A renormalized lower bound for a spin-½ chain with XX, YY and Z terms

Each site n ∈ ℤ has a spin ½, with Pauli matrices Xₙ, Yₙ, Zₙ, and

H = Σₙ [−XₙXₙ₊₁ + 1.5 YₙYₙ₊₁ − Zₙ].

Bound the ground-state energy per site, e, by consistent marginals that a matrix-product tensor compresses.

Bounds are rounded outwards (lower ones down, upper ones up). Gaps come from the printed numbers.

Take the matrix-product state with A(↑) = [[5, 0], [0, −1]] and A(↓) = [[0, −3], [−3, 0]]. On the entries 11, 12, 22 of a symmetric M, its transfer map M → ΣAMAᵀ is [[25, 0, 9], [0, 4, 0], [9, 0, 1]], with leading eigenvalue 28. Contracting with the fixed point [[0.750, 0], [0, 0.250]] (shown rounded) on both sides gives ⟨XₙXₙ₊₁⟩ = 0.45000, ⟨YₙYₙ₊₁⟩ = −0.58776 and ⟨Zₙ⟩ = 0.61429, so e ≤ −1.9459. Bond dimension χ = 32 gives e ≤ −1.96222. The best product state found has −1.66667, which puts the correlation energy at about 0.29555. Gaps to −1.96222, in brackets below, are fractions of that.

Minimizing the energy over density matrices of a window whose left and right marginals agree gives e ≥ −2.693 on 2 sites (247%), −2.062 on 3 (34%), −2.055 on 4 (31%), −1.994 on 5 (11%), −1.989 on 6 (9.1%), −1.976 on 7 (4.7%) and −1.973 on 8 (3.6%), the last in 13 s.

Beyond six sites, keep only ω = (1⊗W⊗1)ρ(1⊗W⊗1)ᵀ, of side 4χ², where W sends the inner spins to the product of their matrices: ↑↑ → [[25, 0], [0, 1]], ↑↓ → [[0, −15], [3, 0]], ↓↑ → [[0, 3], [−15, 0]], ↓↓ → [[9, 0], [0, 9]], and so on. If R and L multiply in one more spin's matrix on the right and on the left, the next length's ω′ ⪰ 0 has tr_right ω′ = (1⊗R)ω(1⊗R)ᵀ and tr_left ω′ = (L⊗1)ω(L⊗1)ᵀ. The state is also averaged over the rotation by π about z, which the six-site ρ must respect. The true state meets all these conditions whatever the tensor, so each entry below is a lower bound on e. A column ends when it stalls, closes the gap or reaches a preset length.

sites | side of ρ | the tensor above | a χ = 3 tensor with energy −1.9590 | a χ = 4 tensor with energy −1.96199
8 | 256 | −1.973 (3.6%), 0.1 s | −1.973 (3.6%), 0.3 s | −1.973 (3.6%), 2 s
12 | 4096 | −1.9676 (1.8%), 0.2 s | −1.9647 (0.84%), 1 s | −1.9647 (0.84%), 15 s
16 | 65536 | −1.9671 (1.7%), 0.4 s | −1.96308 (0.29%), 3 s | −1.96299 (0.26%), 27 s
24 | 2²⁴ | −1.9670 (1.6%), 0.6 s | −1.96259 (0.13%), 5 s | −1.96243 (0.071%), 47 s
32 | 2³² | not run | −1.96256 (0.12%), 6 s | not run

Compression leaves a gap of 0.00021 at best in this table, 51 times smaller than the 0.01078 of eight full sites. A random χ = 2 tensor gives −1.9674 (1.8%) on 12 sites, which beats the tensor above there. Altogether −1.96243 ≤ e ≤ −1.96222. The lower bound comes from the table's entry for 24 sites and χ = 4, and the upper from the state with χ = 32, by separate certificates that are not printed.

uncertified mean | optimum on 24 sites, χ = 4 | a trial state of large χ
XₙXₙ₊₁ | 0.4761 | 0.4764
YₙYₙ₊₁ | −0.6242 | −0.6232
Zₙ | 0.5501 | 0.5511